Is there a gap in a qubit chain with the moves 001 ↔ 010 and 011 ↔ 110?

Each site of an infinite chain has the states |0⟩, |1⟩, and H = Σhᵢ, where hᵢ acts on 3 consecutive sites as P₁ + P₂ + (1/2)P₃, with orthogonal projectors on
P₁: |001⟩ + 2|010⟩
P₂: |011⟩ − 2|110⟩
P₃: |100⟩
Bound Δ, the infimum of the positive spectrum over all finite defects and domain walls between zero-energy states.

All bounds are rounded outwards (lower ones down, upper ones up). The percentage width comes from the printed bounds, as does the percentage after “at least”, which is rounded down.

The moves conserve the count N(1). Up to period 3, the repeating patterns on which no term acts are 0 and 1.

Upper bounds. H maps a finite defect in such patterns only to other shapes and positions of it, and any positive level among these is at least Δ (z is the Bloch phase per step, tried at ±1). A search of hundreds of defects for low levels gave these examples:
- …000 1 000… only hops, in steps of 1. On it 10H = 15 + 4z + 4z⁻¹. At z = −1 this is 7/10.
- …111 0 111… only hops, in steps of 2. On it 5H = 5 − 2z − 2z⁻¹. At z = 1 this is 1/5.
- …000 1111100 111… reaches more than 1000 shapes. Keeping 3, 10, 40, 200, 1000 of them, always adding the narrowest neighbour (widths up to 7, 7, 7, 9, 11), and minimizing ⟨H²⟩/⟨H⟩, which ignores zero modes, gives Δ ≤ 2.05, 0.507, 0.128, 0.0594, 0.0426.

On 4 sites, h₁+h₂ splits the strings on which it acts into connected classes:
0001 0010 0100: [[2,4,0], [4,10,4], [0,4,13]]/10, characteristic polynomial 50x³ − 125x² + 72x − 1, eigenvalues 0.0142, 0.869, 1.62
0011 0101 0110 1100: [[4,4,−4,0], [4,8,0,0], [−4,0,10,−4], [0,0,−4,13]]/10, characteristic polynomial 250x⁴ − 875x³ + 975x² − 350x + 4, eigenvalues 0.0118, 0.752, 1.10, 1.63
0111 1101 (and 1 more with this spectrum): [[1,−2], [−2,4]]/5, eigenvalues 0, 1
1000: 1/2
1001 1010: [[7,4], [4,8]]/10, characteristic polynomial 10x² − 15x + 4, eigenvalues (15 − √65)/20, (15 + √65)/20

On 5 sites, h₁+h₂+h₃ has these classes:
00001 00010 00100 01000: [[2,4,0,0], [4,10,4,0], [0,4,15,4], [0,0,4,13]]/10, characteristic polynomial 100x⁴ − 400x³ + 503x² − 202x + 3, eigenvalues 0.0154, 0.813, 1.23, 1.94
00011 00101 00110 01001 01010 01100 11000: [[4,4,−4,0,0,0,0], [4,10,0,4,0,0,0], [−4,0,12,0,4,−4,0], [0,4,0,15,4,0,0], [0,0,4,4,16,0,0], [0,0,−4,0,0,15,−4], [0,0,0,0,0,−4,13]]/10, eigenvalues 0.0301, 0.769, 0.900, 1.12, …
00111 01011 01101 01110 11001 11010: [[4,4,−4,0,0,0], [4,10,0,−4,0,0], [−4,0,10,0,−4,0], [0,−4,0,10,0,−4], [0,0,−4,0,15,4], [0,0,0,−4,4,16]]/10, characteristic polynomial (5x − 3)(5x − 7)(250x⁴ − 1125x³ + 1585x² − 690x + 8), eigenvalues 0.0119, 3/5, 0.816, 7/5, …
01111 11011 11110: [[1,−2,0], [−2,5,−2], [0,−2,4]]/5, eigenvalues 0, 3/5, 7/5
10000: 1/2
10001 10010 10100: [[7,4,0], [4,15,4], [0,4,13]]/10, eigenvalues 1/2, 11/10, 19/10
10011 10101 10110 11100: [[9,4,−4,0], [4,8,0,0], [−4,0,10,−4], [0,0,−4,13]]/10, characteristic polynomial 500x⁴ − 2000x³ + 2725x² − 1445x + 236, eigenvalues 0.293, 0.754, 1.27, 1.68
10111 11101: [[1,−2], [−2,4]]/5, eigenvalues 0, 1

Lower bounds. Let εₘ be the least nonzero level of m consecutive terms with open ends. Terms more than 2 apart commute, so their products are ≥ 0, and ‖h‖ ≤ 1. Squaring the block and adding its translates, as Knabe did, then gives Δ ≥ (mεₘ − 2²)/(m − 2), which no length below makes positive. More flexibly, a semidefinite program makes Σᵢⱼhᵢhⱼ/(m − |i − j|) − γΣhᵢ/m + Y⊗1 − 1⊗Y ≥ 0 on the block, where Y acts on the excited states of m − 1 terms, within each class of strings that they connect. Over all translates Y cancels and only distant products are missing, so H² ≥ γH and Δ ≥ γ.
m | largest matrix | εₘ ≥ | in the class of | unknowns in Y | γ | seconds
3 | 7 | 0.0119 | 00111 | 22 | fails (≈ −0.24) | 0.04
4 | 13 | 0.0122 | 001111 | 80 | fails (≈ −0.0039) | 0.06
5 | 24 | 0.0121 | 0011111 | 283 | 0.0227 | 0.2
6 | 46 | 0.0121 | 00111111 | 1015 | 0.0328 | 0.6
7 | 86 | 0.0120 | 001111111 | 3714 | 0.0352 | 11
8 | 166 | 0.0120 | 0011111111 | – | not run | 0.1
9 | 314 | 0.0120 | 00111111111 | – | not run | 0.3

What mattered at m = 6. Each version of that inequality is limited by a worst block state (uncertified), whose products at distance 0, 1, … add up to about the best γ, in units of its energy. With Y = 0 it has 17, 47, 33, 2, 1, <1% of its energy on successive terms, whereas Y forces equal shares.
version | % of its energy in the leading parts of h | products by distance | γ
Y = 0 | P₃: 51, P₂: 25, P₁: 24 | 0.746, −0.698, −0.213, 0.026, 0.010, 0.0004 | none
no products beyond distance 2 | P₃: 44, P₁: 31, P₂: 25 | 0.778, −0.624, −0.199 | none
full | P₃: 47, P₁: 29, P₂: 24 | 0.7660, −0.6490, −0.1345, 0.0398, 0.0092, 0.0013 | 0.0328

So 0.0352 ≤ Δ ≤ 0.0426, a width of 17% of the upper bound. The level ε₉ ≤ 0.0121, with 26, 66, 4, 4, <1, <1, ≈0, ≈0, ≈0% of its energy on successive terms, lies at least 65% below Δ: the ends put it inside the bulk gap.